Partition function of an Ising spin glass on the cube

Spins σ = ±1 on sites a to h have H = −ΣJσσ′ over 12 bonds.
J = 1: ab, ad, bc, bh
J = −1: ef, fg, gh
J = 3: ae, cd
J = −3: cg, df, eh
Bound ln Z at kT = 4.

Bounds are rounded outwards (lower ones down, upper ones up), and the gaps between them come from the printed numbers.

As a trial state, keep only the tree ad, ae, bc, cd, cg, df, eh. Correlations multiply along it, with t₁ = tanh(1/4) = 0.2449 and t₃ = tanh(3/4) = 0.6351, so the other bonds' J⟨σσ⟩ are: ab via dc, t₁²t₃; bh via cdae, −t₁²t₃³; ef via ad, t₁t₃²; fg via dc, −t₃³; gh via cdae, −t₁t₃⁴. Gibbs–Bogoliubov adds (t₁²t₃ + t₁t₃² − t₃³ − t₁²t₃³ − t₁t₃⁴)/T to 8 ln 2 + 2 ln cosh(1/4) + 5 ln cosh(3/4), so ln Z ≥ 6.854. Retuning the tree's correlations gives 6.866, with ad moving most, to 0.33.

If a random tree contains each bond with probability ρ, then H is the mean of tree models with couplings J/ρ, and convexity bounds ln Z from above. With the two trees
ab, ae, bh, cg, df, ef, gh
ad, ae, bc, cd, df, eh, fg
equally likely, ln Z ≤ 8 ln 2 + (7/2) ln cosh(1/2) + 2 ln cosh(3/4) + (3/2) ln cosh(3/2) ≤ 7.766. Weighting all spanning trees by Π|J| makes ρ = |J| times the effective resistance: it runs from about 0.41 on fg to about 0.77 on eh. The unrounded values give 7.625.

Any n sites can hold Σρ ≤ n − 1, and within that limit the best ρ evens out |J|/ρ. Taking the densest part each time, and then contracting it, gives the bonds among c, d, f, g, with Σ|J| = 10 for three tree bonds; then the rest, with Σ|J| = 12 for four tree bonds. So ln Z ≤ 8 ln 2 + 3 ln cosh(5/6) + 4 ln cosh(3/4) ≤ 7.518, whatever the signs.

Splitting Z by the relative signs of some spins merges them into one, which feels the sum of their fields. Each line bounds one branch's ln Z with its own best ρ, after any constant ΣJσσ′/T among the merged spins.
c = f: field b − e − 4g; 7 ln 2 + ln cosh(1) + 2 ln cosh(3/4) + 2 ln cosh(5/8) + ln cosh(1/4) ≤ 6.201
c = −f: field b + 6d + e − 2g; 7 ln 2 + ln cosh(3/2) + 2 ln cosh(3/4) + 3 ln cosh(2/3) ≤ 6.847
c = f = h: field 2b − 4e − 5g; 6 ln 2 + ln cosh(5/4) + ln cosh(1) + 2 ln cosh(3/4) + ln cosh(1/4) ≤ 5.776
c = f = −h: field 2e − 3g; 6 ln 2 + 2 ln cosh(3/4) + ln cosh(1/2) + 2 ln cosh(1/4) ≤ 4.858
c = −f = h: field 2b + 6d − 2e − 3g; 6 ln 2 + ln cosh(3/2) + 4 ln cosh(3/4) ≤ 6.048
c = −f = −h: field 6d + 4e − g; 6 ln 2 + ln cosh(3/2) + 2 ln cosh(1) + 2 ln cosh(1/4) ≤ 5.944
c = f = h = a: field 3b + d − e − 5g; 5 ln 2 + ln cosh(5/4) + ln cosh(3/4) + 2 ln cosh(1/4) ≤ 4.422
c = f = h = −a: field b − d − 7e − 5g; 5 ln 2 + ln cosh(7/4) + ln cosh(5/4) + 2 ln cosh(1/4) ≤ 5.250
c = f = −h = a: field b + d + 5e − 3g; 5 ln 2 + ln cosh(5/4) + ln cosh(3/4) + 2 ln cosh(1/4) ≤ 4.422
c = f = −h = −a: field −b − d − e − 3g; 5 ln 2 + ln cosh(3/4) + 3 ln cosh(1/4) ≤ 3.817
c = −f = h = a: field 3b + 7d + e − 3g; 5 ln 2 + ln cosh(7/4) + 2 ln cosh(3/4) + ln cosh(1/4) ≤ 5.100
c = −f = h = −a: field b + 5d − 5e − 3g; 5 ln 2 + 2 ln cosh(5/4) + ln cosh(3/4) + ln cosh(1/4) ≤ 5.027
c = −f = −h = a: field b + 7d + 7e − g; 5 ln 2 + 2 ln cosh(7/4) + 2 ln cosh(1/4) ≤ 5.701
c = −f = −h = −a: field −b + 5d + e − g; 5 ln 2 + ln cosh(5/4) + 3 ln cosh(1/4) ≤ 4.195
The table sums Z over the branches, giving each its own retuned tree for the lower bound. The spins are picked greedily for the upper bound, in an untimed search. Gaps are relative to ln Z − 8 ln 2, which by enumeration is 1.444.
spins merged | ln Z ≥ | ln Z ≤ | gap | time
cf | 6.922 | 7.269 | 24% | 0.07 s
cfh | 6.962 | 7.136 | 12% | 0.07 s
cfha | 6.988 | 6.989 | 0.069% | 0.02 s

Of six rings of 4 bonds, abhe and cdfg are frustrated. Enumeration gives the levels −16 (×2), −14 (×10), −12 (×10), −10 (×6), … and ln Z = 6.989. Bethe's choice ρ = 1 gives 7.053, which the bounds already show to be too high. At other temperatures, without branching, ln Z is bounded as follows.
T | tree ≥ | exact | reweighted ≤
16 | 5.63 | 5.65 | 5.68
8 | 5.90 | 5.94 | 6.08
2 | 9.83 | 10.06 | 12.00
1 | 17.12 | 17.27 | 22.71